Is there a gap in a qutrit chain with the move 11 ↔ 20?

Each site of an infinite chain has the states |0⟩, |1⟩, |2⟩, and H = Σhᵢ, where hᵢ acts on 2 consecutive sites as P₁ + P₂, with orthogonal projectors on
P₁: 2|11⟩ − |20⟩
P₂: the span of |02⟩, |22⟩
Bound Δ, the infimum of the positive spectrum over all finite defects and domain walls between zero-energy states.

All bounds are rounded outwards (lower ones down, upper ones up). The percentage width comes from the printed bounds.

The moves conserve the count N(1) + 2N(2). Up to period 3, the repeating patterns on which no term acts are 0, 01, 12 and 001.

Upper bounds. H maps a finite defect in such patterns only to other shapes and positions of it, and any positive level among these is at least Δ. A search of thousands of defects for low levels gave these examples:
- …000 22 000… and …000 211 000… form a closed class, which stays in place. On it 5H = [[11,−2], [−2,9]]. Here the lowest level is (10 − √5)/5 ≤ 1.553.
- …000 2 000… and …000 11 000… form a closed class, which stays in place. On it 5H = [[6,−2], [−2,4]]. Here the lowest level is (5 − √5)/5 ≤ 0.5528.
- …000 12 000…, …000 111 000… and …000 201 000… form a closed class, which stays in place. On it 5H = [[1,−2,0], [−2,8,−2], [0,−2,6]]. Here the lowest level is (5 − √21)/5 ≤ 0.0834849.

On 3 sites, h₁+h₂ splits the strings on which it acts into connected classes:
002 (and 4 more with this spectrum): 1
011 020 (and 2 more with this spectrum): [[4,−2], [−2,6]]/5, characteristic polynomial 5x² − 10x + 4, eigenvalues (5 − √5)/5, (5 + √5)/5
022 (and 1 more with this spectrum): 2
110 200: [[4,−2], [−2,1]]/5, eigenvalues 0, 1
111 120 201: [[8,−2,−2], [−2,1,0], [−2,0,1]]/5, eigenvalues 0, 1/5, 9/5

Lower bounds. Let εₘ be the least nonzero level of m consecutive terms with open ends. Terms more than 1 apart commute, so their products are ≥ 0, and ‖h‖ ≤ 1. Squaring the block and adding its translates, as Knabe did, then gives Δ ≥ (mεₘ − 1)/(m − 1), which no length below makes positive. Gosset and Mozgunov's weights j(m + 1 − j) on the terms give (ε₇ − 1/12) at m = 7. More flexibly, a semidefinite program makes Σᵢⱼhᵢhⱼ/(m − |i − j|) − γΣhᵢ/m + Y⊗1 − 1⊗Y ≥ 0 on the block, where Y acts on the excited states of m − 1 terms, within each class of strings that they connect. Over all translates Y cancels and only distant products are missing, so H² ≥ γH and Δ ≥ γ.
m | largest matrix | εₘ ≥ | in the class of | Gosset–Mozgunov | unknowns in Y | γ | seconds
2 | 3 | 1/5 | 111 | none | 3 | fails (≈ −0.60) | 0.01
3 | 5 | 0.0834 | 0111 | none | 20 | fails (≈ −0.23) | 0.02
4 | 8 | 0.0834 | 00111 | none | 94 | 0.0834848 | 0.3
5 | 13 | 0.0834 | 000111 | none | – | not run | 0.07
6 | 21 | 0.0834 | 0000111 | none | – | not run | 0.2
7 | 34 | 0.0834 | 00000111 | 0.0000666 | – | not run | 0.5

What mattered at m = 4. Each version of that inequality is limited by a worst block state (uncertified), whose products at distance 0, 1, … add up to about the best γ, in units of its energy. With Y = 0 it has 10, 31, 40, 19% of its energy on successive terms (averaged over degenerate states), whereas Y forces equal shares.
version | % of its energy in the leading parts of h | products by distance | γ
Y = 0 | P₁: 88, P₂: 12 | 1.000, −1.222, ≈0, ≈0 | none
no products beyond distance 1 | P₁: 89, P₂: 11 | 1.000, −1.268 | none
full | P₁: 88, P₂: 12 | 1.0000, −0.9165, ≈0, ≈0 | 0.0834848

So 0.0834848 ≤ Δ ≤ 0.0834849, a width of under 0.001% of the upper bound.